Seven pairs in 14 random-matrix levels, with constant pairing

A grain has 14 twofold levels at ε₁, …, ε₁₄ = 0, 0.2, 1.5, 3.3, 3.8, 4.4, 5.6, 6.5, 7.1, 8.6, 9.2, 10.1, 11.6, 13. With b_i† creating a pair in level i and n_i = b_i†b_i = 0 or 1, H = Σ 2ε_i n_i − Σ G_ij b_i†b_j, where G_ij = 0.3 for all i and j. Bound the lowest energy E of 14 electrons that are all paired (3,432 states).

Bounds are rounded outwards (lower ones down, upper ones up). Gaps come from the printed numbers.

The best single filling of seven levels gives E ≤ 37.6 − 2.1 = 35.5. Second-order perturbation theory lowers that by 0.3²/1.8 + 0.3²/3 + 0.3²/4.2 + 0.3²/5.4 + … (49 terms) ≈ 0.447, to 35.053, which the bounds below show to be over E. ⟨H⟩ is linear in the positive matrix P_ij = ⟨b_i†b_j⟩ of trace 7, and a single pair's energies are ≥ −0.74, 0.23, 2.66, 6.12, …, so E ≥ 7·(−0.74) = −5.18. Yang's cap of 7·8/14 = 4 on P's eigenvalues gives E ≥ 4·(−0.74) + 3·0.23 ≥ −2.27.

Projected BCS gives E ≤ 34.766 and diagonalization gives E ≤ 34.724, a gain of 0.776 on the single filling, and gaps are shares of that. Minimizing ⟨H⟩ under more and more conditions that every state obeys (⪰ 0 marks a Gram matrix) gives lower bounds:
(1) P ⪰ 0, ⟨n_i⟩ ≤ 1 and Σ⟨n_i⟩ = 7 (105 moments, 40 ms): E ≥ 18.522, gap 2088%. This optimum has |P(1,2)| = 1.00, above √((1 − ⟨n₁⟩)(1 − ⟨n₂⟩)) = √((1 − 1.00)(1 − 1.00)), which (2) forbids.
(2) Holes, ⟨b_i b_j†⟩ ⪰ 0 (105 moments, 40 ms): E ≥ 34.641, gap 11%.
(3) Positive density matrices for all 91 sets of two levels (196 moments, 0.3 s): E ≥ 34.641, no gain to these digits.
(4) ⟨n_i n_j⟩ ⪰ 0 and Σ_j ⟨n_i n_j⟩ = 7⟨n_i⟩ (196 moments, 0.3 s): E ≥ 34.690, gap 4.4%.
(5) The 28 matrices ⟨m b_i†b_j + (1 − m) b_j b_i†⟩ ⪰ 0, with m = n_k or 1 − n_k and i, j ≠ k (196 moments, 0.4 s): E ≥ 34.690, no gain to these digits.
(6) Both halves of (5) separately, with Σ_(k≠i,j) ⟨n_k b_i†b_j⟩ = 6 P_ij for i ≠ j (1,288 moments, 2 s): E ≥ 34.699, gap 3.2%.
At (5), dropping (2) gives 34.664, (3) gives 34.641 and (4) gives 34.660.

Some of the moments at some of these optima (uncertified), beside the trial states':
optimum | (1) | (2) | (4) | (6) | projected BCS | diagonalization
⟨n₁⟩ | 1.00 | 0.99 | 0.99 | 0.99 | 0.99 | 0.99
⟨n₄⟩ | 1.00 | 0.97 | 0.98 | 0.98 | 0.98 | 0.98
⟨n₅⟩ | 1.00 | 0.96 | 0.97 | 0.97 | 0.98 | 0.98
⟨n₆⟩ | 1.00 | 0.94 | 0.96 | 0.96 | 0.96 | 0.96
⟨n₇⟩ | 0.45 | 0.83 | 0.86 | 0.87 | 0.90 | 0.87
⟨n₈⟩ | 0.21 | 0.16 | 0.12 | 0.12 | 0.09 | 0.11
⟨n₉⟩ | 0.14 | 0.08 | 0.06 | 0.06 | 0.05 | 0.06
⟨n₁₀⟩ | 0.07 | 0.03 | 0.02 | 0.02 | 0.02 | 0.02
⟨n₁₁⟩ | 0.05 | 0.02 | 0.02 | 0.02 | 0.01 | 0.01
⟨n₁₄⟩ | 0.02 | 0.01 | 0.005 | 0.005 | 0.004 | 0.004
P(7,1) | 0.67 | 0.03 | 0.02 | 0.02 | 0.02 | 0.02
P(7,6) | 0.67 | 0.10 | 0.07 | 0.07 | 0.06 | 0.06
P(7,8) | 0.30 | 0.32 | 0.28 | 0.26 | 0.21 | 0.25
P(7,9) | 0.25 | 0.21 | 0.17 | 0.18 | 0.16 | 0.17
P(7,14) | 0.09 | 0.04 | 0.04 | 0.04 | 0.04 | 0.04
P's top eigenvalue | 7.00 | 1.43 | 1.31 | 1.31 | 1.26 | 1.28

So E is 34.699 to 34.724, with the lower bound from step (6), whose own certificate isn't printed. Other sectors are bounded by separate runs of step (6) and of the trial states. With levels 7 and 8 blocked by single electrons (energy 5.6 + 6.5) and six pairs in the rest, the total is 36.379 to 36.382. Breaking that pair changes the energy by 1.655 to 1.683, against 0.9 without interaction. With levels 6 and 8 blocked by single electrons (energy 4.4 + 6.5) and six pairs in the rest, the total is 37.529 to 37.534. Breaking that pair changes the energy by 2.805 to 2.835, against 2.1 without interaction.